Sturmian bounds for H₄³⁺ as a trigonal pyramid

Nuclei 1–3 (charge 1) are at height z = 0, 2.4 from the z axis, at azimuths 0°, 120° and 240°; nucleus 4 (charge 1) is at (0,0,4). They are held fixed. An electron in ℝ³, at distances r₁, …, r₄ from them, has H = −½Δ − 1/r₁ − 1/r₂ − 1/r₃ − 1/r₄ in atomic units. We enclose its ground energy E.

Bounds are rounded outwards (lower ones down, upper ones up), and the ratios Mv/v up for E's lower bound and down for its upper one. Gaps and percentages of −E come from the printed bounds.

The point group C₃v makes the sites within {1–3} equivalent. The table gives the distances Rᵢⱼ, the potential of the other charges Zⱼ, and ⟨H⟩ (rounded up) in each nucleus's own 1s orbital. Distances, overlaps and matrices are shown rounded, but used unrounded.
site | to 1 | to 2 | to 3 | to 4 | Σ Zⱼ/Rᵢⱼ | 1s energy
1 | 0 | 4.16 | 4.16 | 4.66 | 0.695 | −1.19
4 | 4.66 | 4.66 | 4.66 | 0 | 0.643 | −1.14
Site 1 gives E ≤ −1.19, and merging all 4 units of charge gives E ≥ −8.

In the inner product of −½Δ + k²/2, k/rᵢ = Σₙ Pᵢₙ/n, where Pᵢₙ projects on the n² Sturmians of shell n about site i (hydrogen orbitals, all with exponent k). So H ≥ −k²/2 exactly when K = Σ ZᵢPᵢₙ/n is at most k (Birman–Schwinger). Past shell N, replacing 1/n by 1/(N+1) raises K and gives a lower bound on E, while replacing it by 0 gives an upper bound. As Σₙ Pᵢₙ = 1, either leaves a finite matrix.

For N = 1, K ≤ 2 + ½Σ ZᵢPᵢ₁, and that sum's nonzero eigenvalues are those of Mᵢⱼ = S(Rᵢⱼ)Zⱼ, with the overlap S(R) = (1+kR)e^(−kR). For a positive v, the top one lies between the least and greatest (Mv)ᵢ/vᵢ (Collatz–Wielandt). At k = 2.55, S(4.16) = 0.00029 and the rest are under 0.0005. With v = 1 the greatest ratio is 1.001. So K ≤ 2 + 1.001/2 ≤ 2.55, and E ≥ −3.25125.
For the upper bound, K ≥ Σ ZᵢPᵢ₁. At k = 1.11, S(4.16) = 0.056 and S(4.66) = 0.035. With v = 1 on {1–3} alone the least ratio is 1.111. So K reaches 1.111 ≥ 1.11, and E ≤ −0.61605.

More shells, with k tuned, give these bounds in interval arithmetic. Only functions invariant under C₃v are needed, as the ground state is positive.
N | functions | tail 4/(N+1) | lower | upper | gap/(−E) | time
1 | 2 | 2 | −3.13 | −0.63 | 191% | 20 ms
2 | 7 | 4/3 | −2.01 | −0.79 | 93% | 20 ms
3 | 16 | 1 | −1.57 | −1.04 | 40% | 20 ms
4 | 31 | 4/5 | −1.41 | −1.21 | 15% | 20 ms
6 | 83 | 4/7 | −1.337 | −1.280 | 4.3% | 30 ms
8 | 174 | 4/9 | −1.323 | −1.298 | 1.9% | 60 ms
12 | 514 | 4/13 | −1.3161 | −1.3081 | 0.61% | 0.4 s
16 | 1137 | 4/17 | −1.3143 | −1.3104 | 0.30% | 1.9 s
19 | 1841 | 1/5 | −1.3138 | −1.3113 | 0.19% | 6.8 s
From N = 12 to 19 the gap falls like N^−2.5. The upper bound passes site 1's −1.19 by N = 4. An uncertified Ritz calculation in 208 Gaussians gives −1.3128.

A cut only misprices the weight beyond it. Here, uncertified, are the N = 19 trial state's weights ⟨Pᵢₙ⟩ in percent, the Gaussians' ⟨1/rᵢ⟩ = −∂E/∂Zᵢ, and the same derivative of the N = 2 lower bound.
site | n=1 | 2 | 3 | 4 | 5 | 6 | n>6 | ⟨1/rᵢ⟩ | at N=2
1 | 21.1 | 15.2 | 20.2 | 21.8 | 9.7 | 2.7 | 9.3 | 0.454 | 1.06
4 | 6.3 | 7.1 | 16.1 | 28.4 | 22.7 | 5.0 | 14.4 | 0.299 | 0.776
So ⟨−½Δ⟩ ≈ −1.313 + 3×0.454 + 0.299 ≈ 0.35. Cutting only some sites from 12 shells to 2 drops the lower bound from −1.317 to −2.001 for {1–3} (52% of −E) and −1.458 for {4} (11%).

Changing the charge of {1–3}, at N = 12:
charge | E
0.25 | [−0.6653, −0.6594]
0.5 | [−0.8363, −0.8275]
0.75 | [−1.0287, −1.0211]
1 | [−1.3161, −1.3081]
1.25 | [−1.696, −1.674]
1.5 | [−2.145, −2.094]
E is concave in it, with slope −3⟨1/r₁⟩. So the chords from 1 to 0.75 and 1.25 prove 0.37 ≤ ⟨1/r₁⟩ ≤ 0.518.